Forces and potentials from energy bounds for ¹A₁, ³B₂ and ³A₁ in two electrons on three charges 5/4 (isosceles triangle with apex angle 90°, R = 2.5 bohr)

Two electrons move in the continuum around fixed point charges: X(1) and X(3) are each a distance R from X(2), at an angle of 90°, where R = 2.5. In atomic units Ĥ = h₁ + h₂ + 1/r₁₂, with h = −∇²/2 − (5/4)/r_X(1) − (5/4)/r_X(2) − (5/4)/r_X(3). Energies omit the Coulomb energy among the centres, 2·(25/16)/2.5 + (25/16)/3.536 ≈ 1.692. The point group is C2v, with X(1) at (0, 1.77, −0.59), X(2) at (0, 0, 1.18) and X(3) at (0, −1.77, −0.59). In each of the sectors ¹A₁ (totally symmetric), ³B₂ (transforming like y) and ³A₁, the levels are E₀ ≤ E₁ ≤ …, with each multiplet counted once. What does an enclosure of E₀ prove about the exact state?

Bounds are rounded outwards (lower ones and ρ down, upper ones up), and the factor 2λ + 2c − s is rounded up. Relative widths come from the printed numbers.

Certified lower bounds on the levels of h include −1.8971 (1a₁), −1.5792 (1b₂), −1.4640 (2a₁), −0.9084 (3a₁), −0.8100 (2b₂) and −0.7919 (4a₁). Their sums bound the levels of Ĥ, as the repulsion is positive. Bazley's projection, 1/r₁₂ ≥ (Q r₁₂ Q)⁻¹ with Q spanned by the pairs of 39 orbitals, restores part of it:

sector | some low configurations without repulsion | Bazley's E₀ ≥ | Bazley's E₁ ≥
¹A₁ | (1a₁)² −3.7942, 1a₁ 2a₁ −3.3611, (1b₂)² −3.1584 | −3.2791 | −2.8564
³B₂ | 1a₁ 1b₂ −3.4763, 1b₂ 2a₁ −3.0432, 1a₁ 2b₂ −2.7071 | −3.1260 | −2.7102
³A₁ | 1a₁ 2a₁ −3.3611, 1a₁ 3a₁ −2.8055, 1a₁ 4a₁ −2.6890 | −2.9775 | −2.4694

A normalized ψ of K correlated Gaussians has λ = ⟨Ĥ⟩ and r = (Ĥ − λ)ψ. Even with half its kinetic energy, h is certified to stay above −2.8. So with T the electrons' kinetic energy and any s > 0, Ĥ + c ≥ (T + s)/2 for c = 5.6 + s/2. Given ρ ≤ E₁ and μ ≥ ⟨r|(Ĥ + c)⁻¹|r⟩, the weighted Temple inequality bounds λ − E₀ by ε = μ(ρ + c)/(ρ − λ). Where Bazley's bound on E₀ is closer, ε is the distance to that. The part χ of ψ orthogonal to the exact state lies above ρ and has ⟨χ|Ĥ − E₀|χ⟩ ≤ ε, so ‖χ‖² ≤ b = ε/(ρ − λ) and ⟨χ|T|χ⟩ ≤ τ = 2ε + (2λ + 2c − s)b. By hydrogen's inequality ⟨χ|1/r|χ⟩ ≤ ‖χ‖‖∇χ‖, its 1/r₁₂ is at most √(bτ), and its Σ1/r over both electrons twice that. For an operator A ≥ 0, √⟨A⟩ obeys the triangle inequality, so the exact mean lies between the two values (√⟨ψ|A|ψ⟩ ± √⟨χ|A|χ⟩)², once the larger is divided by 1 − b. Each step is rounded outwards, with μ covering the rounding of λ, and each ± has one more unit in its last digit for the rounding of the root before it.

¹A₁ has ρ = −2.857, s = 1 and c = 6.1. Some smaller bases give:

K | λ | μ | ε | b | τ | √(T in ψ) ± √τ | exact T
32 | −3.2679 | 0.00129 | 0.0102 | 0.0249 | 0.137 | 1.142 ± 0.372 | [0.5, 2.4]
64 | −3.26844 | 0.000166 | 0.00131 | 0.00319 | 0.0176 | 1.142 ± 0.134 | [1.01, 1.64]
128 | −3.268505 | 1.76×10⁻⁵ | 0.000139 | 0.000338 | 0.00186 | 1.1423 ± 0.0433 | [1.20, 1.41]

At K = 256 (68 s), λ = −3.2685113 and μ = 1.95×10⁻⁶. Rounding up, ε = 0.0000154, b = 0.0000154/0.4115113 = 3.75×10⁻⁵, τ = 2·0.0000154 + 4.67·3.75×10⁻⁵ = 0.000206 and √(bτ) = 8.79×10⁻⁵.

A | mean in ψ | its root ± √(bound in χ) | exact mean | relative width
T | 1.30491 | 1.1423 ± 0.0145 | [1.271, 1.339] | 5.2%
1/r₁₂ | 0.441475 | 0.66444 ± 0.00939 | [0.429, 0.455] | 5.9%
Σ1/r_X(1) | 1.23835 | 1.1128 ± 0.0134 | [1.208, 1.269] | 4.9%
Σ1/r_X(2) | 1.53521 | 1.2390 ± 0.0134 | [1.502, 1.569] | 4.4%

³B₂ has ρ = −2.711, s = 1 and c = 6.1. Some smaller bases give:

K | λ | μ | ε | b | τ | √(T in ψ) ± √τ | exact T
32 | −3.12223 | 0.000737 | 0.00377 | 0.00917 | 0.0531 | 1.275 ± 0.232 | [1.0, 2.3]
64 | −3.122488 | 7.81×10⁻⁵ | 0.000644 | 0.00157 | 0.00908 | 1.2752 ± 0.0954 | [1.39, 1.89]
128 | −3.1225148 | 8.35×10⁻⁶ | 0.0000688 | 0.000168 | 0.000971 | 1.2752 ± 0.0313 | [1.54, 1.71]

At K = 256 (72 s), λ = −3.12251743 and μ = 1.11×10⁻⁶. Rounding up, ε = 0.00000915, b = 0.00000915/0.41151743 = 2.23×10⁻⁵, τ = 2·0.00000915 + 4.96·2.23×10⁻⁵ = 0.000129 and √(bτ) = 5.37×10⁻⁵.

A | mean in ψ | its root ± √(bound in χ) | exact mean | relative width
T | 1.62610 | 1.2752 ± 0.0115 | [1.596, 1.656] | 3.7%
1/r₁₂ | 0.337020 | 0.58053 ± 0.00734 | [0.328, 0.346] | 5.3%
Σ1/r_X(1) | 1.41022 | 1.1875 ± 0.0105 | [1.385, 1.436] | 3.6%
Σ1/r_X(2) | 1.24806 | 1.1172 ± 0.0105 | [1.224, 1.272] | 3.8%

³A₁ has ρ = −2.47, s = 1 and c = 6.1. Some smaller bases give:

K | λ | μ | ε | b | τ | √(T in ψ) ± √τ | exact T
32 | −2.97212 | 0.00114 | 0.00538 | 0.0108 | 0.0676 | 1.330 ± 0.261 | [1.1, 2.6]
64 | −2.972556 | 0.000138 | 0.000997 | 0.00199 | 0.0125 | 1.330 ± 0.113 | [1.48, 2.09]
128 | −2.972604 | 1.71×10⁻⁵ | 0.000124 | 0.000247 | 0.00155 | 1.3304 ± 0.0395 | [1.66, 1.88]

At K = 256 (69 s), λ = −2.9726106 and μ = 2.66×10⁻⁶. Rounding up, ε = 0.0000193, b = 0.0000193/0.5026106 = 3.84×10⁻⁵, τ = 2·0.0000193 + 5.26·3.84×10⁻⁵ = 0.000241 and √(bτ) = 9.62×10⁻⁵.

A | mean in ψ | its root ± √(bound in χ) | exact mean | relative width
T | 1.76999 | 1.3304 ± 0.0157 | [1.728, 1.813] | 4.8%
1/r₁₂ | 0.372238 | 0.61011 ± 0.00982 | [0.360, 0.385] | 6.7%
Σ1/r_X(1) | 1.17165 | 1.0824 ± 0.0140 | [1.141, 1.203] | 5.3%
Σ1/r_X(2) | 1.74856 | 1.3223 ± 0.0140 | [1.711, 1.786] | 4.3%

The total energy E is E₀ ∈ [λ − ε, λ] plus the centres' own [1.6919, 1.6920]. The virial theorem gives the force on a uniform stretch, −R dE/dR = E + ⟨T⟩:

state | E | E + ⟨T⟩ | dE/dR | the frame tends to
¹A₁ | [−1.5767, −1.5765] | [−0.3057, −0.2375] | [0.095, 0.123] | shrink
³B₂ | [−1.4307, −1.4305] | [0.1653, 0.2255] | [−0.091, −0.066] | expand
³A₁ | [−1.2808, −1.2806] | [0.4472, 0.5324] | [−0.213, −0.178] | expand

The exact means are ordered as follows.
T: ¹A₁ < ³B₂ < ³A₁
1/r₁₂: ³B₂ < ³A₁ < ¹A₁
Σ1/r_X(1): ³A₁ < ¹A₁ < ³B₂
Σ1/r_X(2): ³B₂ < ¹A₁ < ³A₁